Bounds on the lowest ²A₂″ and ⁴E″ levels of H₆³⁺ (centred trigonal bipyramid, R = 1.25 bohr)

Three electrons move in the continuum around fixed nuclei: H(2) and H(3) are the poles of a trigonal bipyramid and H(4), H(5) and H(6) its equator, all at a distance R from H(1) at its centre, where R = 1.25. In atomic units Ĥ = h₁ + h₂ + h₃ + 1/r₁₂ + 1/r₁₃ + 1/r₂₃, with h = −∇²/2 − 1/r_H(1) − 1/r_H(2) − 1/r_H(3) − 1/r_H(4) − 1/r_H(5) − 1/r_H(6). Energies omit the nuclear repulsion, 5·1/1.25 + 6·1/1.7678 + 3·1/2.1651 + 1/2.5 ≈ 9.180. The point group is D3h, with H(1) at (0, 0, 0), H(2) at (0, 0, 1.25) and H(4) at (1.25, 0, 0) and the others placed by symmetry. In each of the sectors ²A₂″ (transforming like z) and ⁴E″ (transforming like xz), the levels are E₀ ≤ E₁ ≤ …, with each multiplet counted once. Enclose E₀.

Bounds are rounded outwards (lower ones and ρ down, upper ones up). Percentage gaps come from the printed numbers.

The simplest bound unites the centres. With the hydrogen-like g_A = −∇²/2 − 6/r_A, h = (1/6)g_H(1) + (1/6)g_H(2) + (1/6)g_H(3) + (1/6)g_H(4) + (1/6)g_H(5) + (1/6)g_H(6), so dropping the repulsion and filling each g's shells gives at least −40.5 for doublets (1s² 2s) and −27 for quartets (1s 2s 2p). The states of h below −0.85 are counted by the eigenvalues above 1 of its Birman–Schwinger kernel. Expanding that in 1710 Sturmians, with a bound on the rest, shows that eigenvalue number 30 is at most 0.966, so there are only 29: 6×a₁′ + 4×a₂″ + 6×e′ + 3×e″ + a₂′. Gaussian orbitals |i⟩ approximate those, and 2×a₁′ + e′ + e″ more allow for correlation. Bounds on their residuals prove h ≥ Σ eᵢ|i⟩⟨i| − 0.85(1 − P), where P projects on all 35. These are the main ones used below, with their radius about the centre of charge, their mean inverse distance from each kind of centre (which shows where they sit) and their e:

orbital | √⟨r²⟩ | ⟨1/r_H(1)⟩ | ⟨1/r_H(2)⟩ | ⟨1/r_H(4)⟩ | e
1a₁′ | 1.05 | 1.42 | 0.79 | 0.78 | −4.228
1a₂″ | 1.52 | 0.80 | 0.96 | 0.58 | −2.994
1e′ | 1.54 | 0.79 | 0.58 | 0.80 | −2.891
2a₁′ | 2.04 | 0.84 | 0.69 | 0.51 | −2.171
2e′ | 2.2 | 0.55 | 0.46 | 0.57 | −1.802
1e″ | 2.3 | 0.53 | 0.52 | 0.48 | −1.749
2a₂″ | 3.1 | 0.44 | 0.46 | 0.37 | −1.490
3e′ | 3.1 | 0.44 | 0.37 | 0.41 | −1.454
3a₂″ | 3.0 | 0.40 | 0.44 | 0.38 | −1.170

Without repulsion a configuration has its bare energy, the sum of its e. Bazley's projection restores part of the repulsion: by Cauchy–Schwarz, 1/r₁₂ is at least the operator that is (Q r₁₂ Q)⁻¹ on a set Q of orbital pairs and 0 elsewhere. One use of it is to split Ĥ into pairs, as half the sum of hᵢ + hⱼ + 2/rᵢⱼ. Each term is then above −6.139 (³A₂″) as a triplet and −6.887 (¹A₁′) as a singlet. That gives (3/4)(−6.139 − 6.887) ≥ −9.770 for doublets, which have on average 3/2 pairs of each kind, and (3/2)(−6.139) ≥ −9.209 for quartets, whose three pairs are all triplets. With the three projected repulsions kept together, a state with an electron outside P is only known to lie above the other two electrons' bound plus that electron's −0.85. That is a ceiling on the bounds, at −7.629 − 0.85 = −8.479 for doublets and −6.668 − 0.85 = −7.518 for quartets. With all pairs in Q, the sectors with the lowest bounds are:

sector | lowest configuration | bare | configurations | E₀ ≥
²A₂″ | (1a₁′)² 1a₂″ | −4.228 − 4.228 − 2.994 = −11.450 | 1260 | −9.455
²E′ | (1a₁′)² 1e′ | −4.228 − 4.228 − 2.891 = −11.347 | 2455 | −9.363
²A₁′ | (1a₁′)² 2a₁′ | −4.228 − 4.228 − 2.171 = −10.627 | 1337 | −8.826
²E″ | (1a₁′)² 1e″ | −4.228 − 4.228 − 1.749 = −10.205 | 2308 | −8.528
²A₂′ | 1a₁′ (1e′)² | −4.228 − 2.891 − 2.891 = −10.010 | 1113 | ceiling
⁴E″ | 1a₁′ 1a₂″ 1e′ | −4.228 − 2.994 − 2.891 = −10.113 | 1084 | −8.503
⁴A₂′ | 1a₁′ (1e′)² | −4.228 − 2.891 − 2.891 = −10.010 | 554 | −8.422
⁴A₂″ | 1a₁′ 1a₂″ 2a₁′ | −4.228 − 2.994 − 2.171 = −9.393 | 564 | −7.944
⁴E′ | 1a₁′ 1e′ 2a₁′ | −4.228 − 2.891 − 2.171 = −9.290 | 1094 | −7.832
⁴A₁′ | 1a₁′ 1e′ 2e′ | −4.228 − 2.891 − 1.802 = −8.921 | 547 | −7.553

The next bare energies in ²A₂″ are (1a₁′)² 2a₂″ at −9.946, (1a₁′)² 3a₂″ at −9.626 and 1a₁′ 1a₂″ 2a₁′ at −9.393. The next bare energies in ⁴E″ are 1a₁′ 1a₂″ 2e′ at −9.024, 1a₁′ 1e′ 1e″ at −8.868 and 1a₁′ 1a₂″ 3e′ at −8.676. With Q limited to pairs of the lowest orbitals (20 s in all), the ceiling and the first two levels' bounds are:

orbitals | ²A₂″ ceiling | E₀ ≥ | E₁ ≥ | ⁴E″ ceiling | E₀ ≥ | E₁ ≥
2 | −8.561 | −9.593 | −9.202 | −7.970 | −9.599 | −8.870
4 | −8.542 | −9.573 | −9.183 | −7.557 | −8.593 | −8.510
5 | −8.518 | −9.537 | −9.159 | −7.539 | −8.575 | −8.492
8 | −8.510 | −9.524 | −9.151 | −7.539 | −8.564 | −8.334
13 | −8.503 | −9.494 | −8.824 | −7.527 | −8.529 | −7.811
18 | −8.497 | −9.486 | −8.545 | −7.525 | −8.525 | −7.705
29 | −8.494 | −9.476 | ceiling | −7.522 | −8.516 | −7.627
31 | −8.482 | −9.464 | ceiling | −7.519 | −8.512 | −7.624
35 | −8.479 | −9.455 | ceiling | −7.518 | −8.503 | −7.618

For a normalized ψ of K symmetrized correlated Gaussians, λ = ⟨Ĥ⟩ is an upper bound and r = (Ĥ − λ)ψ is the residual. If λ < ρ ≤ E₁, then (Ĥ − E₀)(Ĥ − ρ) ≥ 0, which gives Temple's E₀ ≥ λ − ‖r‖²/(ρ − λ). Even with half its kinetic energy, h is certified to stay above −5.1. So with T the electrons' kinetic energy and any s > 0, Ĥ + c ≥ (T + s)/2 for c = 15.3 + s/2. Dividing the product by Ĥ + c discounts the residual's short wavelengths, and gives the weighted bound E₀ ≥ λ − μ(ρ + c)/(ρ − λ) for a certified μ ≥ 2⟨r|(T + s)⁻¹|r⟩. Both norms are rounded up far enough to cover the rounding of λ.

²A₂″ has ρ = −8.479, s = 2 and c = 16.3:

K | λ | ‖r‖² | μ | Temple's bound | weighted bound | seconds
1 | −9.150 | 2.79 | 0.356 | −13.31 | −13.300 | 0.3
2 | −9.225 | 2.63 | 0.264 | −12.76 | −11.993 | 0.7
4 | −9.304 | 2.09 | 0.132 | −11.84 | −10.556 | 1.4
8 | −9.354 | 1.36 | 0.0440 | −10.91 | −9.748 | 3.7
16 | −9.368 | 0.899 | 0.0177 | −10.38 | −9.524 | 11
32 | −9.3733 | 0.525 | 0.00631 | −9.961 | −9.4285 | 35
64 | −9.3753 | 0.298 | 0.00213 | −9.708 | −9.3939 | 130

In the last row ρ − λ = 0.8963, so the weighted bound subtracts 0.00213·7.821/0.8963 ≤ 0.0186.

⁴E″ has ρ = −7.618, s = 2 and c = 16.3:

K | λ | ‖r‖² | μ | Temple's bound | weighted bound | seconds
1 | −8.255 | 2.28 | 0.300 | −11.84 | −12.344 | 0.2
2 | −8.327 | 2.05 | 0.210 | −11.22 | −10.899 | 0.3
4 | −8.416 | 1.73 | 0.0886 | −10.59 | −9.380 | 0.9
8 | −8.442 | 1.12 | 0.0420 | −9.81 | −8.885 | 3.2
16 | −8.456 | 0.755 | 0.0178 | −9.357 | −8.641 | 8.7
32 | −8.4634 | 0.423 | 0.00573 | −8.964 | −8.5223 | 29
64 | −8.4652 | 0.267 | 0.00179 | −8.781 | −8.4836 | 120

In the last row ρ − λ = 0.8472, so the weighted bound subtracts 0.00179·8.682/0.8472 ≤ 0.0184.

Here are the lower bounds together. In brackets is each one's gap to the best upper bound, relative to the ionization energy (the ion's ground energy, from a separate trial function, less this level's upper bound: −7.585 + 9.375 = 1.790 for ²A₂″) and the mean electron repulsion (1.553 for ⁴E″).

method | ²A₂″ | ⁴E″
united centres | −40.5 (1739%) | −27 (1193%)
bare | −11.450 (116%) | −10.113 (106%)
pairs | −9.770 (22%) | −9.209 (48%)
Bazley, 35 orbitals | −9.455 (4.5%) | −8.503 (2.4%)
Temple | −9.708 (19%) | −8.781 (20%)
weighted | −9.3939 (1.0%) | −8.4836 (1.2%)
E₀ ∈ | [−9.3939, −9.3753] | [−8.4836, −8.4652]

⁴E″ − ²A₂″ is in [0.8917, 0.9287], and the first row whose bound on ⁴E″ proves that order is "pairs". Adding at least 9.179 for the centres puts ²A₂″ above −0.215, at least 1.285 above separated ground-state H + H + H + H⁺ + H⁺ + H⁺ (−1/2 − 1/2 − 1/2 = −1.5). Adding at least 9.179 for the centres puts ⁴E″ above 0.695, at least 2.195 above separated ground-state H + H + H + H⁺ + H⁺ + H⁺. The lowest doublet is ²A₂″, as the same methods give ²E′ ≥ −9.363, ²A₁′ ≥ −8.826, ²E″ ≥ −8.528 and at least −8.479 in every other sector. The lowest quartet is ⁴E″, as the same methods give ⁴A₂′ ≥ −8.422, ⁴A₂″ ≥ −7.944, ⁴E′ ≥ −7.832 and at least −7.553 in every other sector. The last trial functions have these means, which are not bounds (Σ runs over the electrons or their pairs, and equivalent centres are averaged):

state | kinetic energy | r₁₂ | Σ1/rᵢⱼ | Σ1/r_H(1) | Σ1/r_H(2) | Σ1/r_H(4)
²A₂″ | 3.002 | 1.95 | 1.889 | 3.196 | 2.428 | 2.072
⁴E″ | 3.450 | 2.20 | 1.553 | 2.744 | 2.247 | 2.077